Confining the equilibrium size of ¹Σ⁺ in two electrons on charges 1, 1/2, 1/2 and 1/2 (line)

Two electrons move in the continuum around fixed point charges: X(1), X(2), X(3) and X(4) lie on a line in that order, with spacing R. In atomic units Ĥ = h₁ + h₂ + 1/r₁₂ + C/R, with h = −∇²/2 − 1/r_X(1) − (1/2)/r_X(2) − (1/2)/r_X(3) − (1/2)/r_X(4). Here C/R is the centres' exact repulsion, so C is 2·(1/4)/1 + (1/2)/1 + (1/4)/2 + (1/2)/2 + (1/2)/3 ≈ 1.542. The point group is C∞v, of whose rotations about the z axis only multiples of 45° are used to sort the states. E(R) is the lowest level in ¹Σ⁺ (totally symmetric). Where is its minimum, with the shape held fixed?

Bounds are rounded outwards (lower ones down, upper ones up), C is rounded down in the bound for small R, and each chord's constant term comes from its rounded slope. Gaps and percentages come from the printed numbers, and the gaps are rounded up.

At each size, h is replaced by certified lower bounds on its levels, and 1/r₁₂ by the smaller (Q r₁₂ Q)⁻¹ on a set Q of orbital pairs. That is Bazley's lower bound on E, and it also gives a ρ below the next level. A normalized ψ of K correlated Gaussians gives the upper bound λ, with residual r = (Ĥ − λ)ψ. For a shift c that makes Ĥ + c positive, (Ĥ − E)(Ĥ − ρ)/(Ĥ + c) ≥ 0. This weighted form of Temple's inequality puts E within the gap μ(ρ + c)/(ρ − λ) of λ, for a certified μ ≥ ⟨r|(Ĥ + c)⁻¹|r⟩, rounded up far enough to cover the rounding of λ. An uncertified scan with a small basis locates the well and guides the choice of sizes. At R = 1.64, where ρ = −0.581 and c = 2.94:

K | λ | weighted gap
8 | −0.785 | 0.0275·2.359/0.204 ≤ 0.319
16 | −0.7977 | 0.00808·2.359/0.2167 ≤ 0.0880
32 | −0.8006 | 0.00202·2.359/0.2196 ≤ 0.0217
64 | −0.80135 | 0.000276·2.359/0.22035 ≤ 0.00296
128 | −0.801455 | 2.71×10⁻⁵·2.359/0.220455 ≤ 0.000290
256 | −0.8014647 | 2.53×10⁻⁶·2.359/0.2204647 ≤ 0.0000271

The well's lowest upper bound is U = −0.8014647, at R = 1.64. Other sizes, each with its own c, can do with fewer Gaussians where they lie well above that:

R | Bazley | ρ | K | λ | weighted gap | best lower bound L | seconds
0.65 | −0.4352 | 0.243 | 8 | −0.394 | 0.0285·3.572/0.637 ≤ 0.160 | −0.4352 | 9.0
1.2 | −0.7918 | −0.432 | 64 | −0.77340 | 0.000242·2.564/0.34140 ≤ 0.00182 | −0.77522 | 14
1.48 | −0.8131 | −0.542 | 128 | −0.798922 | 2.71×10⁻⁵·2.397/0.256922 ≤ 0.000253 | −0.799175 | 23
1.58 | −0.8139 | −0.568 | 256 | −0.8011473 | 4.30×10⁻⁶·2.377/0.2331473 ≤ 0.0000439 | −0.8011912 | 43
1.615 | −0.8138 | −0.576 | 256 | −0.8014112 | 2.77×10⁻⁶·2.37/0.2254112 ≤ 0.0000292 | −0.8014404 | 56
1.64 | −0.8140 | −0.581 | 256 | −0.8014647 | 2.53×10⁻⁶·2.359/0.2204647 ≤ 0.0000271 | −0.8014918 | 55
1.665 | −0.8131 | −0.586 | 256 | −0.8014162 | 2.66×10⁻⁶·2.349/0.2154162 ≤ 0.0000291 | −0.8014453 | 58
1.7 | −0.8115 | −0.589 | 256 | −0.8011935 | 2.37×10⁻⁶·2.345/0.2121935 ≤ 0.0000262 | −0.8012197 | 56
1.8 | −0.8098 | −0.606 | 256 | −0.7997287 | 2.53×10⁻⁶·2.338/0.1937287 ≤ 0.0000306 | −0.7997593 | 56
2.08 | −0.7990 | −0.637 | 128 | −0.791568 | 2.97×10⁻⁵·2.322/0.154568 ≤ 0.000447 | −0.792015 | 19
2.8 | −0.7683 | −0.666 | 64 | −0.76416 | 0.000273·2.364/0.09816 ≤ 0.00658 | −0.7683 | 15
4.7 | −0.7171 | −0.659 | 16 | −0.7125 | 0.00444·2.493/0.0535 ≤ 0.2069 | −0.7171 | 12
9.5 | −0.6679 | −0.642 | 8 | −0.6628 | 0.00334·2.676/0.0208 ≤ 0.4298 | −0.6679 | 32

Scaling lengths by R turns R²Ĥ into a kinetic energy plus R times a fixed potential, so R²E is concave and lies above its chords. Between sizes a and b, R²(E − U) is therefore at least its own chord less |U|(R − a)(b − R). Give each size with L > U the reach w = R√((L − U)/|U|), rounded down. By Cauchy–Schwarz, E stays above U between two sizes whose reaches add up to more than the step between them:

R | L − U | w | w + next w, against the step
0.65 | 0.3662647 | 0.439 | 0.656 > 0.55
1.2 | 0.0262447 | 0.217 | 0.2961 > 0.28
1.48 | 0.0022897 | 0.0791 | 0.1082 > 0.1
1.58 | 0.0002735 | 0.0291 | 0.03799 > 0.035
1.615 | 0.0000243 | 0.00889 | —
1.64 | −0.0000271 | no reach | —
1.665 | 0.0000194 | 0.00819 | 0.03789 > 0.035
1.7 | 0.0002450 | 0.0297 | 0.1127 > 0.1
1.8 | 0.0017054 | 0.083 | 0.308 > 0.28
2.08 | 0.0094497 | 0.225 | 0.794 > 0.72
2.8 | 0.0331647 | 0.569 | 2.089 > 1.9
4.7 | 0.0843647 | 1.52 | 5.39 > 4.8
9.5 | 0.1335647 | 3.87 | —

For small R, uniting the centres and dropping the electrons' repulsion (1s², charge 5/2) gives E ≥ −6.25 + 1.5416/R, which is at least 1.45 up to R = 0.2. Its reach there is 0.335, and 0.774 > 0.45 joins it to R = 0.65. Over R ≤ 9.5, then, E is lowest between R = 1.615 and 1.665 (±1.5%), which proves a local minimum. The chords there, rounded down to R²E ≥ 2.1316258 − 2.6142184R and 2.1800971 − 2.6437741R, keep E above −0.801518 and −0.801518, so that minimum is in [−0.801518, −0.8014647]. Reaching R = 9.5 from there costs at least 0.1335647. The minimum is between 0.1764647 and 0.176518 below separated centres with one 1s electron on a charge 1 and one 1s electron on a charge 1/2 (−1/2 − 1/8 = −0.625), a depth known to ±0.015%. Other ways of breaking up, or of changing shape, may lie lower. Bazley's bounds alone first exceed U at R = 1.2 and 2.08, going outwards.